Certifying the spin gap of an open sawtooth chain of 4 triangles in the Hubbard model

The nine sites have one orbital each, and the 12 bonds are 1–2–3–4–5, 1–6, 2–6, 2–7, 3–7, 3–8, 4–8, 4–9 and 5–9. The Hamiltonian is H = −t Σ hᵢⱼ + Σ εᵢnᵢ + U Σ nᵢ↑nᵢ↓, where hᵢⱼ = Σσ (c†ᵢσ cⱼσ + h.c.) hops along a bond. Here t = 1 and U = 8, so energies are in units of t. The site energy εᵢ is −1 on site 3, and 0 elsewhere.

For seven electrons in this finite lattice model, E(S) is the lowest energy with total spin S. Which spin lies lowest, and by how much?

Bounds are rounded outwards (lower ones down, upper ones up). Gaps and percentages come from the rounded numbers.

The one-electron levels are −3.2618, −2.1701, −1.3399, −0.3111, 1 (three times), 1.4812 and 1.6017, so seven free electrons leave an open shell, with one in the orbital at −0.3111. Site by site, the frontier orbital is (0.26, −0.18, 0, 0.18, −0.26, 0.26, −0.58, 0.58, −0.26) at −0.3111.

S | multiplets | free electrons | E(S) ≤ (numerical eigenvector)
1/2 | 6,048 | −13.85 | −8.571
3/2 | 3,780 | −11.51 | −7.495
5/2 | 720 | −8.34 | −6.128
7/2 | 36 | −4.08 | −4.082

The trial states suggest Δ = E(3/2) − E(1/2) ≈ 1.076, but a positive lower bound on Δ needs a lower bound on E(3/2) above −8.571. We minimize ⟨H⟩ over moments for which ⟨A†B⟩ is a positive semidefinite matrix, and verify the dual solution in interval arithmetic. The sector enters as ⟨A†Z⟩ = 0 for Z = Σnᵢ − 7 and the total Sᶻ − S and S⁺, which annihilate a multiplet's top state. Moments are averaged over the eight permutations of the sites that preserve H. Rung 0 draws A and B from 1, cᵢσ, nᵢ, nᵢ↑nᵢ↓, cᵢ↑cᵢ↓ and the spins Sᵢ, and each later rung adds a family, all together with adjoints, spin-rotated images and i ↔ j.

rung | added | moments | seconds | E(1/2) ≥ | E(3/2) ≥ | Δ ≥ | Δ ≤
0 | – | 169 and 169 | 0.1 | −13.825 | −11.515 | −2.944 | 6.330
1 | nᵢ↓cᵢ↑ on the 9 sites | 239 and 239 | 0.2 | −9.197 | −8.538 | 0.033 | 1.702
2 | Sᶻᵢcⱼ↑ + S⁻ᵢcⱼ↓ on the 12 bonds | 587 and 587 | 0.7 | −8.803 | −7.911 | 0.660 | 1.308
3 | Sᶻᵢcₖ↑ + S⁻ᵢcₖ↓ on the 12 pairs i, k two bonds apart | 1145 and 1145 | 3.2 | −8.750 | −7.862 | 0.709 | 1.255
4 | S⁺ᵢcⱼ↓ on the 12 bonds | 1763 and 1763 | 13 | −8.689 | −7.679 | 0.892 | 1.194
5 | nᵢcⱼ↑ on the 12 bonds | 2566 and 2566 | 29 | −8.637 | −7.618 | 0.953 | 1.142
6 | c†c and cc on all 36 pairs (the D, Q and G conditions) | 3283 and 3283 | 52 | −8.630 | −7.600 | 0.971 | 1.135
7 | Sᶻᵢ(nⱼ↓ − ½)cⱼ↑ + S⁻ᵢ(nⱼ↑ − ½)cⱼ↓ on the 12 bonds | 4365 and 4365 | 97 | −8.601 | −7.569 | 1.002 | 1.106

Rung 1 is the first to prove Δ > 0, and the last bracket is 9.7% as wide as the expected gap. For the other spins, rung 1 without the condition on S⁺ gives E(S) ≥ −6.953 for all S ≥ 5/2. So the ground state is a doublet, and these bounds put every other spin at least 1.002 higher. The differences of each rung's two lower bounds, 0.659, 0.892, 0.888, 1.010, 1.019, 1.030 and 1.032 from rung 1 on, are only estimates. At rung 4, a rotation-invariant mixture with only ⟨S²⟩ ≥ 15/4 has 552 moments and gives E(3/2) ≥ −8.586, a loss of 0.907. Keeping Sᶻ = 3/2 but dropping the condition on S⁺ gives −7.679, with no loss at these digits.

Some uncertified moments at rung 7, beside the symmetry-averaged trial states', are:

moment | S = 1/2, optimum | S = 1/2, trial | S = 3/2, optimum | S = 3/2, trial
⟨Sᶻ₁⟩ | 0.017 | 0.014 | 0.247 | 0.256
⟨Sᶻ₂⟩ | 0.002 | 0.004 | −0.0004 | −0.002
⟨Sᶻ₃⟩ | −0.085 | −0.095 | 0.016 | −0.008
⟨Sᶻ₇⟩ | 0.257 | 0.265 | 0.248 | 0.245
⟨h₁₂⟩ | 0.881 | 0.887 | 0.703 | 0.687
⟨h₁₆⟩ | 1.054 | 1.059 | 0.516 | 0.491
⟨h₂₃⟩ | 0.614 | 0.602 | 0.713 | 0.712
⟨h₂₇⟩ | 0.695 | 0.683 | 0.772 | 0.783
⟨h₃₇⟩ | 0.780 | 0.775 | 0.747 | 0.776
electrons per orbital at −2.1701 | 1.709 | 1.707 | 1.550 | 1.535
electrons per orbital at −1.3399 | 1.594 | 1.601 | 1.155 | 1.144
electrons per orbital at −0.3111 | 0.963 | 0.958 | 0.954 | 0.961
electrons per orbital at 1.0000 | 0.266 | 0.268 | 0.460 | 0.463
electrons per orbital at 1.4812 | 0.113 | 0.115 | 0.118 | 0.122

For other values of U the first rungs give these lower bounds on Δ.

U | E(1/2) ≤ | E(3/2) ≤ | difference | rung 1 | rung 2 | rung 3 | rung 4 | rung 5
−8 | −30.979 | −24.590 | 6.389 | 4.914 | 5.618 | 5.689 | 6.121 | 6.207
−2 | −17.000 | −14.102 | 2.898 | 2.419 | 2.612 | 2.632 | 2.817 | 2.853
1 | −12.632 | −10.558 | 2.074 | 1.923 | 2.007 | 2.018 | 2.057 | 2.064
2 | −11.626 | −9.789 | 1.837 | 1.430 | 1.680 | 1.704 | 1.786 | 1.803
4 | −10.157 | −8.684 | 1.473 | 0.700 | 1.184 | 1.224 | 1.356 | 1.392
16 | −7.363 | −6.583 | 0.780 | −0.346 | 0.299 | 0.348 | 0.553 | 0.637